Lower bounds from spin-reflection positivity for a 16-site piece of the square lattice in the attractive Hubbard model

The sites, with one orbital each, lie on a square grid:

         1
     2   3
     4   5   6
 7   8   9  10  11  12
13  14          15  16

The 20 nearest-neighbour bonds are 2–3, 4–5–6, 7–8–9–10–11–12, 13–14, 15–16, 1–3, 2–4, 3–5, 4–8, 5–9, 6–10, 7–13, 8–14, 11–15 and 12–16. The Hamiltonian is H = −Σ tᵢⱼhᵢⱼ + U Σ nᵢ↑nᵢ↓, where hᵢⱼ = Σσ (c†ᵢσ cⱼσ + h.c.) hops along a bond. The hopping tᵢⱼ is −0.3 on the diagonals 1–2, 2–5, 3–4, 3–6, 4–7, 4–9, 5–8, 5–10, 6–9, 6–11, 7–14, 8–13, 9–14, 10–15, 11–16 and 12–15, and 1 on the other bonds, with U = −1.

E(N) is the lowest energy of this finite lattice model with N electrons. We certify E(4) and its even neighbours.

Bounds are rounded outwards (lower ones down, upper ones up), unless marked ≈. Differences and percentages come from the printed numbers, and errors marked < are rounded up.

Every multiplet of 4 electrons has a state with two of each spin. Its amplitudes form a 120×120 matrix W, indexed by the up and down occupations a and b. H acts as L(W) = TW + WT + D∘W, where T is the one-body operator for two spinless fermions, ∘ multiplies entries and D(a, b) = −a·b. So D is minus a Gram matrix.

Replacing a Hermitian W by |W| can't raise that term and changes no other, so some lowest state has W₀ ⪰ 0 (Lieb). If W ≻ 0 and L(W) ⪰ eW, then E(4) tr(W₀W) = tr(W₀L(W)) ≥ e tr(W₀W). This matrix form of Barta's bound needs only 120×120 factorizations for 14,400 amplitudes. The one-electron levels are −2.223, −1.838, −1.749, −1.495, −1.103, −0.850, −0.710, −0.304, −0.297, −0.019, 0.068, 0.702, 1.535, 2.195, 2.567 and 3.520. W = 1 has L(W) = 2T − 2, so the lowest two give e ≈ 2×(−4.061) − 2 = −10.122. The best determinant found gives −8.51155 and a converged Lanczos vector −8.60359. Errors below are measured from the latter, as shares of the correlation energy between the two, 0.09204.

The matrix exp(−βT) is a number-projected BCS state, and multiplying its entries by exp(−gD), a Gutzwiller factor, keeps it positive. With tr W² = 1 and δ = 10⁻⁷ added to the diagonal, the largest e and the Rayleigh quotient bracket E(4) (a dash is below −100):

β | g = 0 | g = 0.05 | g = 0.1 | g = 0.2 | g = 0.3
0.3 | [−9.36, −5.8] | [−9.38, −5.7] | [−9.40, −5.6] | [−9.45, −5.4] | [−9.49, −5.1]
0.5 | [−9.11, −6.9] | [−9.14, −6.8] | [−9.16, −6.7] | [−9.21, −6.5] | [−9.26, −6.2]
0.7 | [−18.6, −7.4] | [−8.99, −7.4] | [−9.01, −7.3] | [−9.06, −7.1] | [−9.11, −6.9]
1.5 | [–, −8.27] | [−28, −8.28] | [−11.2, −8.27] | [−8.79, −8.22] | [−8.83, −8.12]
3 | [–, −8.46] | [−36, −8.49] | [−18.5, −8.511] | [−11.8, −8.516] | [−10.4, −8.47]
10 | [–, −8.48] | [−65, −8.516] | [−51, −8.536] | [−52, −8.555] | [−56, −8.539]

The best lower bound here, at β = 1.5 and g = 0.2, errs by 203%, and the best upper bound, at β = 10 and g = 0.2, by 53%. The latter state's own lower bound is worse than that of W = 1. Lanczos vectors grown from W = 1 needn't be positive, so δ is tuned for their lower bounds.

steps | least eigenvalue of W | δ | E(4) ≥ | error | E(4) ≤ | error
4 | −0.04 | 0.1 | −9.20 | 648% | −7.430 | >1000%
8 | −0.02 | 0.03 | −8.85 | 268% | −8.456 | 160%
12 | −0.003 | 0.1 | −8.89 | 311% | −8.568 | 39%
16 | −0.002 | 0.01 | −8.93 | 355% | −8.583 | 22%
24 | −8×10⁻⁴ | 0.03 | −8.85 | 268% | −8.6021 | 1.6%
32 | −10⁻⁴ | 0.01 | −8.75 | 159% | −8.60348 | 0.12%
48 | 10⁻⁵ | 10⁻⁴ | −8.6054 | 2.0% | −8.60359 | <0.02%

After 105 Lanczos steps, W's eigenvalues begin 0.967, 0.149, 0.125, 0.085 and 0.072. With δ = 10⁻⁷ it proves −8.60360 ≤ E(4) ≤ −8.60359, in 0.09 s. Other sectors go the same way.

N | size of W | free electrons | E(N) ≥ | E(N) ≤ | E(N) − E(N − 2)
2 | 16 | −4.446 | −4.6282 | −4.6281 | –
4 | 120 | −8.122 | −8.6036 | −8.6035 | [−3.9755, −3.9753]
6 | 560 | −11.620 | −12.4818 | −12.4817 | [−3.8783, −3.8781]

So at N = 4 the next pair costs 0.0970 to 0.0974 more than the last, against 0.178 for free electrons.